H₂⁺ at a bond length of 4 in a spheroidal cavity: a lower bound from the local energy, built term by term

An electron moves around two fixed nuclei on the z axis: A, of charge 1, at z = −2, and B, of charge 1, at z = 2. Its distances are a from A and b from B. A hard wall confines it to a + b ≤ 8. E is the ground-state energy. In atomic units, without the constant Coulomb energy between A and B,
  H = −∇²/2 + V, with V = −1/a − 1/b.
A large variational calculation gives E ≈ −0.725036 (computed). The task is to prove a lower bound without a basis set.

Use the prolate spheroidal coordinates λ = (a + b)/4 and μ = (a − b)/4, and let p = λ² − μ², so that 1 ≤ λ ≤ 2, −1 ≤ μ ≤ 1 and V = −λ/p. The lowest state is unique and has no nodes, so it is a function of λ and μ that is even in μ. With Δ = ∇²,
  |∇λ|² = (λ² − 1)/(4p), |∇μ|² = (1 − μ²)/(4p), ∇λ·∇μ = 0, Δλ = λ/(2p), Δμ = −μ/(2p).

The local energy of φ = exp(−S) is
  W = Hφ/φ = V + ΔS/2 − |∇S|²/2.
For any state ψ of this form, integration by parts gives ⟨ψ|H − W|ψ⟩ = ∫|∇ψ − ψ∇φ/φ|²/2 ≥ 0, so E ≥ inf W (Barta's inequality). Here S must be finite inside the region. It may have cusps, but no kink across a surface, which would add a delta function to W. W is concave in the coefficients of S, so optimizing them is a convex problem with one constraint for each configuration, and only a few constraints are active. Adding a multiple of f to S changes W at the rate Δf/2 − ∇S·∇f. It can raise the best bound by at most its coefficient times the sum of these rates, weighted by the active constraints' Lagrange multipliers. Limits are for ε → 0⁺. Where W diverges, the constraint is that its leading coefficient is not negative, and the rates are those of that coefficient. The rates use the printed coefficients. Multipliers and optimized values are only computed. The multipliers add up to 1, apart from those where W diverges, and negligible ones are left out. “Proved” means that W ≥ the bound, with its denominators cleared, was verified rigorously for all configurations by Bernstein subdivision. Proved bounds are rounded down, and the gaps and their percentages come from the bounds and E as printed.

Start with S = αλ + β ln(2 − λ), for which
  W = (α − 4)λ/(4p) − βλ/(4p(2 − λ)) − β(λ² − 1)/(8p(2 − λ)²) − (α − β/(2 − λ))²(λ² − 1)/(8p).
With β = 0 and α = 4, E ≥ −2 is proved, which leaves a gap of 1.3 to the computed E.
At the optimum, the active constraints are:
  (1) λ = 1.5, μ = 1 (on the axis, 1.0 from B): W = −α²/8 + αβ/2 − β²/2 + 3α/10 − 11β/10 − 6/5, multiplier 1
  (2) λ = 1 + ε, μ = 1 (at B): εW → α/8 − β/8 − 1/2, multiplier 5.6
  (3) λ = 2 − ε, μ = 0 (at the wall, in the midplane): ε²W → −3β²/32 − 3β/32, multiplier 2.1

Each new term comes from a scan of simple ones, with constants sized from the variational wave function. Every candidate in turn is added, with all the coefficients roughly optimized, and one is picked by how much of the gap it closes, with a penalty for a long Δf. The other candidates shown are sampled afterwards, favouring those that gain, but leaving out any that beat it or nearly tie. Pairs of the candidates shown are tried too, though some may be skipped. A pair is kept only if it looks clearly better than those tried that include the term picked and have no tiny coefficient. The search also tries dropping a term that it added earlier, or changing any constant in it. These tries are reported only when they are adopted.

Round 1. About 45 candidates are tried for a term γf, including these:
  f = 1/λ, Δf = −1/(2λ³p).
  f = μ²/(1 + μ²), Δf = (2(1 − 3μ²)/(1 + μ²) + 2(7μ⁴ − 5μ²)/(1 + μ²)² + 8(μ⁴ − μ⁶)/(1 + μ²)³)/(4p).
  f = μ⁴/λ², Δf = 3(2μ²/λ² − μ⁴/λ⁴ − 3μ⁴/λ²)/(2p).
  f = ln(1 + μ²), Δf = (2(1 − 3μ²)/(1 + μ²) + 4(μ⁴ − μ²)/(1 + μ²)²)/(4p).
With all the coefficients optimized again:
  f | rates at (1), (2), (3) | weighted sum | best γ | bound
  1/λ | 0.39, −0.13, 0 | −0.34 | no gain (meaning under about 1% of what is left to gain)
  μ²/(1 + μ²) | −0.1, −0.063, 0 | −0.45 | −2.7 | −1.00
  μ⁴/λ² | 0.21, −0.75, 0 | −4.0 | −0.60 | −1.05
  ln(1 + μ²) | −0.2, −0.13, 0 | −0.93 | −1.6 | −0.81
Keep ln(1 + μ²), so that S = αλ + β ln(2 − λ) + γ ln(1 + μ²).
With γ = −1.61, β = −0.5 and α = 1.89, E ≥ −0.807 is proved, which leaves a gap of 0.082.
At the optimum, the active constraints are:
  (1) λ = 1.57, μ = 0 (in the midplane): multiplier 0.71
  (2) λ = 1, μ = 0 (between A and B, in the midplane): W = α/4 − β/4 + γ/4 − 1, multiplier 0.29
  (3) λ = 1 + ε, μ = 1 (at B): εW → α/8 − β/8 − γ/8 − 1/2, multiplier 1.2
Constraint (1) lies on μ = 0, where
  W = γ/(4λ²) + (α − 4)/(4λ) − β/(4λ(2 − λ)) − β(λ² − 1)/(8λ²(2 − λ)²) − (α − β/(2 − λ))²(λ² − 1)/(8λ²).

Round 2. About 40 candidates are tried for a term δf, including these:
  f = ln(0.5 + μ²), Δf = (2(1 − 3μ²)/(0.5 + μ²) + 4(μ⁴ − μ²)/(0.5 + μ²)²)/(4p).
  f = ln(4 + μ) + ln(4 − μ), Δf = (−2μ/(4 + μ) − (1 − μ²)/(4 + μ)² + 2μ/(4 − μ) − (1 − μ²)/(4 − μ)²)/(4p).
  f = 1/(4 + μ) + 1/(4 − μ), Δf = (2μ/(4 + μ)² + 2(1 − μ²)/(4 + μ)³ − 2μ/(4 − μ)² + 2(1 − μ²)/(4 − μ)³)/(4p).
  f = ln(3 + λ + μ) + ln(3 + λ − μ), Δf = (2(λ − μ)/(3 + λ + μ) + (μ² − λ²)/(3 + λ + μ)² + 2(λ + μ)/(3 + λ − μ) + (μ² − λ²)/(3 + λ − μ)²)/(4p).
  f = μ⁴, Δf = (3μ² − 5μ⁴)/p.
  f = μ²/λ, Δf = (1/λ − μ²/λ³ − 3μ²/λ)/(2p).
One more from the sample is left out, because its weighted sum of rates is unreliable.
With all the coefficients optimized again:
  f | rates at (1), (2), (3) | weighted sum | best δ | bound
  ln(0.5 + μ²) | 0.20, 0.5, −0.17 | 0.083 | 0.73 | −0.766
  ln(4 + μ) + ln(4 − μ) | −0.0063, −0.016, 0.017 | 0.011 | 5.7 | −0.751
  1/(4 + μ) + 1/(4 − μ) | 0.0032, 0.0078, −0.0089 | −0.0061 | −10 | −0.752
  ln(3 + λ + μ) + ln(3 + λ − μ) | −0.14, 0.11, 0.083 | 0.032 | 7.3 | −0.761
  μ⁴ | 0, 0, −0.5 | −0.6 | −0.099 | −0.757
  μ²/λ | 0.065, 0.25, −0.38 | −0.34 | −0.15 | −0.801
Keep ln(4 + μ) + ln(4 − μ), so that S = αλ + β ln(2 − λ) + γ ln(1 + μ²) + δ(ln(4 + μ) + ln(4 − μ)).
With δ = 5.7, γ = −0.956, β = −0.6 and α = 1.71, E ≥ −0.752 is proved, which leaves a gap of 0.027.
At the optimum, the active constraints are:
  (1) λ = 1.57, μ = 0 (in the midplane): multiplier 0.3
  (2) λ = 1.576, μ = 0.84 (1.5 from B): multiplier 0.3
  (3) λ = 1, μ = 0.84 (between A and B, 0.32 from B): multiplier 0.21
  (4) λ = 1, μ = 0 (between A and B, in the midplane): W = α/4 − β/4 + γ/4 − δ/64 − 1, multiplier 0.19
Constraint (3) lies on λ = 1, where
  W = γ/(4(1 + μ²)) − γμ²/(2(1 + μ²)(1 − μ²)) − γμ²/(2(1 + μ²)²) + (α − β − 4)/(4(1 − μ²)) − δμ/(4(1 − μ²)(4 + μ)) + δμ/(4(1 − μ²)(4 − μ)) − δ/(8(4 + μ)²) − δ/(8(4 − μ)²) − (2γμ/(1 + μ²) + δ/(4 + μ) − δ/(4 − μ))²/8.

Round 3. About 35 candidates are tried for a term ηf, including these:
  f = ln(1 + λ + μ) + ln(1 + λ − μ), Δf = (2(λ − μ)/(1 + λ + μ) + (μ² − λ²)/(1 + λ + μ)² + 2(λ + μ)/(1 + λ − μ) + (μ² − λ²)/(1 + λ − μ)²)/(4p).
  f = ln(0.5 + λ² − μ²), Δf = (4(λ² − μ² − λ⁴ + μ⁴)/(0.5 + λ² − μ²)² − 2(2 − 3λ² − 3μ²)/(0.5 + λ² − μ²))/(4p).
  f = λ⁴, Δf = (5λ⁴ − 3λ²)/p.
  f = ln(1 + λ), Δf = 1/(4(λ² − μ²)).
  f = ln(0.5 + λ), Δf = (2λ/(0.5 + λ) − (λ² − 1)/(0.5 + λ)²)/(4p).
  f = λμ², Δf = (λ − 2λμ²)/(2p).
With all the coefficients optimized again:
  f | rates at (1), (2), (3), (4) | weighted sum | best η | bound
  ln(1 + λ + μ) + ln(1 + λ − μ) | −0.27, −0.41, 1.1, 0.19 | 0.063 | 0.17 | −0.7482
  ln(0.5 + λ² − μ²) | −0.39, −0.69, 1.9, 0.17 | 0.11 | no gain
  λ⁴ | −2.5, −3.6, 3.4, 1 | −0.93 | −0.027 | −0.7295
  ln(1 + λ) | −0.13, −0.18, 0.42, 0.13 | 0.020 | 1.6 | −0.7367
  ln(0.5 + λ) | −0.16, −0.23, 0.57, 0.17 | 0.035 | 0.93 | −0.7373
  λμ² | 0.16, −0.38, 0.31, 0.25 | 0.047 | no gain
Keep λ⁴, so that S = αλ + β ln(2 − λ) + γ ln(1 + μ²) + δ(ln(4 + μ) + ln(4 − μ)) + ηλ⁴.
With η = −0.027, δ = 5.8, γ = −0.905, β = −1 and α = 1.458, E ≥ −0.7296 is proved, which leaves a gap of 0.0046.
At the optimum, the active constraints are:
  (1) λ = 1.44, μ = 0 (in the midplane): multiplier 0.44
  (2) λ = 1.437, μ = 0.84 (1.2 from B): multiplier 0.29
  (3) λ = 1, μ = 0.84 (between A and B, 0.32 from B): multiplier 0.18
  (4) λ = 1, μ = 0 (between A and B, in the midplane): W = α/4 − β/4 + γ/4 − δ/64 + η − 1, multiplier 0.09
  (5) λ = 2 − ε, μ = 0 (at the wall, in the midplane): ε²W → −3β²/32 − 3β/32, multiplier 0.43

Round 4. Try other constants in the term ln(4 + μ) + ln(4 − μ), written as ln(1 + k + μ) + ln(1 + k − μ):
  k = 0.5: −0.7371
  k = 1: −0.7328
  k = 10: −0.7286
  k = 20: −0.7285
Keep k = 20, so that S = αλ + β ln(2 − λ) + γ ln(1 + μ²) + δ(ln(21 + μ) + ln(21 − μ)) + ηλ⁴.
With η = −0.027, δ = 180, γ = −0.854, β = −1 and α = 1.4564, E ≥ −0.7287 is proved, which leaves a gap of 0.0037.
At the optimum, the active constraints are:
  (1) λ = 1.439, μ = 0.84 (1.2 from B): multiplier 0.54
  (2) λ = 1, μ = 0 (between A and B, in the midplane): W = α/4 − β/4 + γ/4 − δ/1764 + η − 1, multiplier 0.27
  (3) λ = 1, μ = 0.84 (between A and B, 0.32 from B): multiplier 0.13
  (4) λ = 1.43, μ = 0 (in the midplane): multiplier 0.06
  (5) λ = 2 − ε, μ = 0 (at the wall, in the midplane): ε²W → −3β²/32 − 3β/32, multiplier 0.44

Round 5. About 25 candidates are tried for a term ζf, including these:
  f = μ⁴.
  f = ln(1.2 − μ²), Δf = (2(3μ² − 1)/(1.2 − μ²) + 4(μ⁴ − μ²)/(1.2 − μ²)²)/(4p).
  f = λμ².
  f = μ²/(3 + λ), Δf = (2(1 − 3μ²)/(3 + λ) − 2λμ²/(3 + λ)² + 2μ²(λ² − 1)/(3 + λ)³)/(4p).
  f = ln(1 + λ + μ) + ln(1 + λ − μ).
  f = μ²/(0.5 + μ²), Δf = (1 − 9μ² + 2μ⁴)/((1 + 2μ²)³(λ² − μ²)).
  f = ln(1.5 − μ²), Δf = (2(3μ² − 1)/(1.5 − μ²) + 4(μ⁴ − μ²)/(1.5 − μ²)²)/(4p).
With all the coefficients optimized again:
  f | rates at (1), (2), (3), (4), (5) | weighted sum | best ζ | bound
  μ⁴ | 0.059, 0, 0.27, 0, 0 | 0.067 | 0.031 | −0.7265
  ln(1.2 − μ²) | −0.18, −0.21, −0.82, −0.10, 0 | −0.27 | −0.0035 | −0.7278
  λμ² | −0.31, 0.25, 0.29, 0.17, 0 | −0.052 | no gain
  μ²/(3 + λ) | −0.00227, 0.0625, −0.114, 0.0276, 0 | 0.0025 | no gain
  ln(1 + λ + μ) + ln(1 + λ − μ) | −0.325, 0.188, 1.09, −0.203, 0 | 0.0048 | no gain
  μ²/(0.5 + μ²) | −0.066, 0.5, −0.31, 0.24, 0 | 0.073 | 0.034 | −0.7268
  ln(1.5 − μ²) | −0.037, −0.17, −0.17, −0.082, 0 | −0.093 | −0.016 | −0.7274
Keep μ⁴, so that S = αλ + β ln(2 − λ) + γ ln(1 + μ²) + δ(ln(21 + μ) + ln(21 − μ)) + ηλ⁴ + ζμ⁴.
With ζ = 0.03, η = −0.0267, δ = 230, γ = −0.7295, β = −1 and α = 1.452, E ≥ −0.72656 is proved, which leaves a gap of 0.0015.
At the optimum, the active constraints are:
  (1) λ = 1.44, μ = 0 (in the midplane): multiplier 0.38
  (2) λ = 1, μ = 0.72 (between A and B, 0.56 from B): multiplier 0.33
  (3) λ = 1.44, μ = 1 (on the axis, 0.88 from B): multiplier 0.26
  (4) λ = 1, μ = 0 (between A and B, in the midplane): W = α/4 − β/4 + γ/4 − δ/1764 + η − 1, multiplier 0.03
  (5) λ = 2 − ε, μ = 0 (at the wall, in the midplane): ε²W → −3β²/32 − 3β/32, multiplier 0.44
Constraint (3) lies on μ = 1, where
  W = 3ηλ²/2 − βλ/(4(2 − λ)(λ² − 1)) − β/(8(2 − λ)²) − (220γ − δ + 880ζ)/(880(λ² − 1)) + (α − 4)λ/(4(λ² − 1)) + ηλ⁴/(λ² − 1) − (α + 4ηλ³ − β/(2 − λ))²/8.

Round 6. About 18 candidates are tried for a term κf, including these:
  f = 1/λ.
  f = 1/(1.3 + μ) + 1/(1.3 − μ), Δf = (2μ/(1.3 + μ)² + 2(1 − μ²)/(1.3 + μ)³ − 2μ/(1.3 − μ)² + 2(1 − μ²)/(1.3 − μ)³)/(4p).
  f = ln(3 + λ² − μ²), Δf = (4(λ² − μ² − λ⁴ + μ⁴)/(3 + λ² − μ²)² − 2(2 − 3λ² − 3μ²)/(3 + λ² − μ²))/(4p).
  f = λ/(0.5 + λ), Δf = (2 + λ)/((1 + 2λ)³(λ² − μ²)).
  f = μ⁴/λ².
  f = ln(1.2 − μ²).
With all the coefficients optimized again:
  f | rates at (1), (2), (3), (4), (5) | weighted sum | best κ | bound
  1/λ | 0.14, −0.52, 0.27, −0.25, 0 | −0.056 | −0.020 | −0.72589
  1/(1.3 + μ) + 1/(1.3 − μ) | 0.11, 1.2, −2.5, 0.23, 0 | −0.21 | −0.0018 | −0.72627
  ln(3 + λ² − μ²) | −0.135, 0.215, −0.166, 0.0625, 0 | −0.022 | no gain
  λ/(0.5 + λ) | −0.0360, 0.115, −0.0695, 0.0556, 0 | 0.0079 | 0.13 | −0.72584
  μ⁴/λ² | 0, 0.46, −0.011, 0, 0 | 0.15 | no gain
  ln(1.2 − μ²) | −0.10, −0.87, 2.3, −0.21, 0 | 0.27 | 0.0013 | −0.72632
Keep λ/(0.5 + λ), so that S = αλ + β ln(2 − λ) + γ ln(1 + μ²) + δ(ln(21 + μ) + ln(21 − μ)) + ηλ⁴ + ζμ⁴ + κλ/(0.5 + λ).
With κ = 0.13, ζ = 0.03, η = −0.025, δ = 230.1, γ = −0.7279, β = −1 and α = 1.4188, E ≥ −0.72588 is proved, which leaves a gap of 0.00084.
At the optimum, the active constraints are:
  (1) λ = 1.107, μ = 0.72 (0.77 from B): multiplier 0.35
  (2) λ = 1.553, μ = 0.72 (1.7 from B): multiplier 0.33
  (3) λ = 1.11, μ = 0 (in the midplane): multiplier 0.26
  (4) λ = 1.11, μ = 1 (on the axis, 0.22 from B): multiplier 0.06
  (5) λ = 2 − ε, μ = 0 (at the wall, in the midplane): ε²W → −3β²/32 − 3β/32, multiplier 0.4

Round 7. About 16 candidates are tried for a term νf, including these:
  f = ln(0.5 + λ + μ) + ln(0.5 + λ − μ), Δf = (2(λ − μ)/(0.5 + λ + μ) + (μ² − λ²)/(0.5 + λ + μ)² + 2(λ + μ)/(0.5 + λ − μ) + (μ² − λ²)/(0.5 + λ − μ)²)/(4p).
  f = 1/(1.3 + μ) + 1/(1.3 − μ).
  f = ln(0.1 + μ²), Δf = (2(1 − 3μ²)/(0.1 + μ²) + 4(μ⁴ − μ²)/(0.1 + μ²)²)/(4p).
  f = μ²/λ.
  f = μ²/(0.1 + μ²), Δf = (2(1 − 3μ²)/(0.1 + μ²) + 2(7μ⁴ − 5μ²)/(0.1 + μ²)² + 8(μ⁴ − μ⁶)/(0.1 + μ²)³)/(4p).
  f = λμ².
With all the coefficients optimized again:
  f | rates at (1), (2), (3), (4), (5) | weighted sum | best ν | bound
  ln(0.5 + λ + μ) + ln(0.5 + λ − μ) | 0.14, −0.54, 0.041, 2.2, 0 | 0.013 | no gain
  1/(1.3 + μ) + 1/(1.3 − μ) | 0.85, 0.32, 0.18, −12, 0 | −0.27 | −0.0017 | −0.72563
  ln(0.1 + μ²) | −0.22, −0.084, 2.0, −2.0, 0 | 0.30 | 0.0010 | −0.72567
  μ²/λ | 0.0790, 0.149, 0.183, −2.24, 0 | −0.01 | no gain
  μ²/(0.1 + μ²) | −0.11, −0.041, 2.0, −0.18, 0 | 0.46 | 0.00052 | −0.72573
  λμ² | 0.265, −0.127, 0.225, −1.80, 0 | 0.0013 | no gain
Keep 1/(1.3 + μ) + 1/(1.3 − μ), so that S = αλ + β ln(2 − λ) + γ ln(1 + μ²) + δ(ln(21 + μ) + ln(21 − μ)) + ηλ⁴ + ζμ⁴ + κλ/(0.5 + λ) + ν(1/(1.3 + μ) + 1/(1.3 − μ)).
With ν = −0.002, κ = 0.13, ζ = 0.043, η = −0.025, δ = 245.8, γ = −0.6893, β = −1 and α = 1.4185, E ≥ −0.72566 is proved, which leaves a gap of 0.00062.

In all, S = 1.4185λ − ln(2 − λ) − 0.6893 ln(1 + μ²) + 245.8(ln(21 + μ) + ln(21 − μ)) − 0.025λ⁴ + 0.043μ⁴ + 0.13λ/(0.5 + λ) − 0.002(1/(1.3 + μ) + 1/(1.3 − μ))
gives E ≥ −0.72566. The gap is 0.049% of the first one. Optimized, all the terms give −0.72563, and leaving out one that was added earlier would give:
  without ln(1 + μ²): −0.7312
  without ln(21 + μ) + ln(21 − μ): −0.7315
  without λ⁴: −0.7354
  without μ⁴: −0.72680
  without λ/(0.5 + λ): −0.72627